Hydrogen in a hard sphere with an electric field and a magnetic field

In atomic units and without spin, H = ½(p + A)² − 1/r + 0.6z, with A = 0.2(−y, x, 0), in the continuum ball r < 3, with ψ = 0 at its wall. Enclose E, the lowest level with L_z = −1. Levels are counted within that sector.

Bounds are rounded outwards (lower ones and floors down, upper ones up). Gaps come from the printed numbers.

Split off U = 0.6z + 0.02(x² + y²), which is at least −1.8 in the ball. The rest, including 0.2L_z, separates, and local energies bound its first levels:
level | orbital | at least | with U = −1.8
1 | 2p | 0.281 | −1.519
2 | 3d | 1.092 | −0.708
3 | 4f | 2.003 | 0.203
4 | 3p | 2.316 | 0.516
5 | 5g | 3.037 | 1.237

Try f = r(3 − r)Y(1, −1), where Y(ℓ, m) are normalized spherical harmonics with Condon–Shortley signs.
  zY(1, −1) = r[(√5/5)Y(2, −1)], and ⟨r⟩ = 15/8.
  (x² + y²)Y(1, −1) = r²[(4/5)Y(1, −1) − (2√14/35)Y(3, −1)], and ⟨r²⟩ = 15/4.
With ⟨½p²⟩ = 7/6 and ⟨1/r⟩ = 7/12, E ≤ 7/6 − 7/12 − 0.2 + 0.06 ≤ 0.444, and the variance is 0.7818. Temple's bound E ≥ ⟨H⟩ − variance/(ρ − ⟨H⟩) needs a floor ρ under level 2 but above ⟨H⟩, and −0.708 is too low.

To raise it, replace U by sU − 1.8(1 − s), so that every level rises with s. A floor ρ for one level then stays valid at larger s. There, each negative root of (H − ρ)v = μ(H − ρ)²v in a basis gives a floor ρ + 1/μ for one of the levels below (Lehmann). With 105 polynomials, and each s chosen beforehand from their Ritz values:
s | floor used | new floors, from level 1 | seconds, given the matrices
0.35 | 1.237 for level 5 | −0.905, −0.077, 0.844, 1.153 | 0.007
0.5 | 1.153 for level 4 | −0.662, 0.185, 1.116 | 0.007
1 | 1.116 for level 3 | 0.074, 1.021 | 0.005
With ρ = 1.021 as the floor for level 2, the single function f gives about 0.4433 − 0.7818/0.5777, so E ≥ −1.0. Three orthogonal functions, each normalized, do better:
function | row of H | row of H² | coefficient
r(3 − r)Y(1, −1) | 0.443, 0.523, 0.520 | 0.9784, 3.0693, 1.0590 | 10
r(3 − r)(r − 15/8)Y(1, −1) | 0.523, 2.740, 0.241 | 3.0693, 14.9194, 1.6897 | −2
r²(3 − r)Y(2, −1) | 0.520, 0.241, 1.352 | 1.0590, 1.6897, 4.3216 | −1
That mixture has ⟨H⟩ ≈ 26.256/105 ≈ 0.2501, ⟨H²⟩ ≈ 24.646/105 ≈ 0.23472 and variance 0.1722, so 0.02 ≤ E ≤ 0.26.

Lehmann's lower bound is Temple's for the best mixture. Here it and Ritz's upper bound use polynomials in r, x, y and z that vanish at the wall, and Δ ≈ 0.947 is the distance to level 2.
degree | functions | Lehmann from 1.021 | Ritz | gap/Δ | seconds, given the matrices
2 | 1 | −1.0 | 0.5 | 1.6 | 0.004
3 | 3 | 0.02 | 0.15 | 0.14 | 0.005
4 | 6 | 0.071 | 0.086 | 0.016 | 0.003
5 | 10 | 0.0736 | 0.0751 | 0.0016 | 0.004
6 | 15 | 0.07402 | 0.07415 | 1.4e-4 | 0.004
8 | 28 | 0.0740733 | 0.0740759 | 2.7e-6 | 0.005
10 | 45 | 0.0740757128 | 0.0740757186 | 6.1e-9 | 0.005
The first floor, −0.708, is below E itself.

The best function has ⟨z⟩ ≈ −0.800 (f has 0) and ⟨x² + y²⟩ ≈ 2.24 (f has 3.00), and its largest weights are 0.7533 on Y(1, −1), 0.2222 on Y(2, −1), 0.0232 on Y(3, −1), 0.0012 on Y(4, −1) and 4.1e-5 on Y(5, −1) (uncertified).

Scaling the applied fields:
factor | steps in s | level 2's floor before | after | lower | upper
0.1 | 1 | 1.092 | 1.272 | 0.45904 | 0.45905
0.3 | 1 | 0.692 | 1.226 | 0.40149 | 0.40150
0.7 | 3 | −0.108 | 1.117 | 0.23654 | 0.23655
1 | 3 | −0.708 | 1.021 | 0.07407 | 0.07408
1.3 | 4 | −1.308 | 0.912 | −0.11609 | −0.11608